Enclosing the natural occupation numbers of the indenyl anion

The indenyl anion, C₉H₇⁻, has the SMILES c1ccc2[cH-]ccc2c1, whose order numbers its heavy atoms. It is held planar, with these (y, z) in Å and their images under y → −y: C1 (0.71, −2.12), C3 (−1.42, −0.92), C4 (−0.73, 0.32), C5 (−1.16, 1.67), C6 (0, 2.48). Hydrogens lie on the outer bisectors, with C–H = 1.09 Å. Ĥ is the Coulomb Hamiltonian of 8 of its 10 valence π electrons (54 electrons in all are frozen) in 8 orbitals: π₂² π₃² π₄² π₅² of Hartree–Fock (RHF) in 6-31G, and the 4 virtual π combinations closest to the STO-3G space. Its rounded integrals define a finite-basis problem, not the continuum one. Energies are in mEh, with totals counted from E(RHF) = −344.733 Eh. The Fock levels are π₂ −248 (21% each on C1 and C2), π₃ −183 (25% each on C3 and C9), π₄ −84 (28% on C6), π₅ −48 (31% each on C5 and C7), π₆ 397 (28% each on C3 and C9), π₇ 456 (26% each on C1 and C2), π₈ 567 (32% on C6) and π₉ 661 (22% each on C4 and C8). Percentages are uncertified weights of orbitals on atoms and, below, of vectors in excitations i → a of the RHF determinant (only the largest are listed).

ψ is the lowest of 900 ¹A₁ states (in C₂v), and n₁ ≥ … ≥ n₈ are the eigenvalues of its spin-summed one-electron density matrix. Given sharp floors L under its energy and β under the next level, bound them from the energies E and occupations of trial states φ: the normalized Møller–Plesset wavefunctions through a given order. Bounds are rounded outwards. Widths are taken from the printed bounds; other table entries, intermediate steps and diagnostics use unrounded values.

As an exception, sums of occupations come from their rounded bounds. The margin (±) from Weyl's inequality is rounded up.

The second ¹A₁ level (49% π₄ → π₆), rounded down, is β = 188. A verified Cholesky factorization of Ĥ − β plus a rank-one term proves that only ψ lies below it (this step needs the whole matrix, and is not timed below). A converged Temple bound gives L ≈ −67.80645. By Eckart, the angle between φ and ψ has sin²θ ≤ (E − L)/(β − L). Half of any orbital's occupation is a probability, sin²α, and no measurement separates two states by more than their angle, so α moves by at most θ. By min–max this holds for each n_k.

Order 2 lies 2.1060 above L, so θ ≤ arcsin √(2.1060/255.806) ≈ 0.09086. Its n₅ = 0.0474 has α = 0.1545, so ψ's lies between 2 sin²(0.1545 − θ) and 2 sin²(0.1545 + θ), in [0.008, 0.119]. Its n₄ = 1.9563 has α = 1.4224, so ψ's lies between 2 sin²(1.4224 − θ) and 2 sin²(1.4224 + θ), in [1.887, 1.994]. Weyl's inequality with the trace distance gives only n₅ = 0.0474 ± 0.182, which does not even prove it positive. The last column divides by the uncertified true n₅ = 0.0653.
φ | dimension | ms to find φ | E − L | θ ≤ | true θ (uncertified) | n₄ of φ | of ψ | n₅ of φ | of ψ | width/n₅
RHF | 1 | <0.1 | 67.8 | 0.541 | 0.29 | 2 | [1.469, 2] | 0 | [0, 0.531] | 8.1
order 1 | 81 | 0.5 | 9.99 | 0.199 | 0.12 | 1.9737 | [1.809, 2] | 0.0280 | [0, 0.196] | 3.0
order 2 | 611 | 0.9 | 2.11 | 0.0909 | 0.054 | 1.9563 | [1.887, 1.994] | 0.0474 | [0.008, 0.119] | 1.7
order 3 | 891 | 1 | 0.470 | 0.0429 | 0.025 | 1.9477 | [1.916, 1.972] | 0.0572 | [0.032, 0.090] | 0.89
order 4 | 900 | 2 | 0.103 | 0.0201 | 0.011 | 1.9437 | [1.929, 1.957] | 0.0618 | [0.048, 0.077] | 0.44
order 6 | 900 | 2 | 0.00467 | 0.00428 | 0.0023 | 1.9411 | [1.9381, 1.9440] | 0.0648 | [0.0617, 0.0679] | 0.095
order 8 | 900 | 3 | 0.000210 | 0.000907 | 0.00046 | 1.9407 | [1.9400, 1.9413] | 0.0653 | [0.0646, 0.0660] | 0.021

With order 8's θ ≤ 0.000907:
occupation | φ's natural orbital | in φ | α | in ψ
n₁ | 99% π₂ | 1.97036 | 1.44876 | [1.96992, 1.97080]
n₂ | 69% π₃ | 1.96919 | 1.44636 | [1.96874, 1.96964]
n₃ | 99% π₄ | 1.95210 | 1.41542 | [1.9515, 1.9527]
n₄ | 69% π₅ | 1.94065 | 1.39767 | [1.9400, 1.9413]
n₅ | 97% π₆ | 0.06526 | 0.18164 | [0.0646, 0.0660]
n₆ | 100% π₇ | 0.05192 | 0.16182 | [0.0513, 0.0525]
n₇ | 97% π₈ | 0.03353 | 0.12985 | [0.03306, 0.03400]
n₈ | 100% π₉ | 0.01698 | 0.09228 | [0.01665, 0.01732]

The weak occupations, from n₅ on, add up to [0.1656, 0.1699], while 8 less the others gives [0.1655, 0.1699]. Between 0.02 and 1.98, a common rule for choosing active orbitals, lie n₁ to n₇, and provably no others. Lowering L by 0.1 would widen n₅ to [0.051, 0.081], by 1 to [0.028, 0.117] and by 10 to [0, 0.271].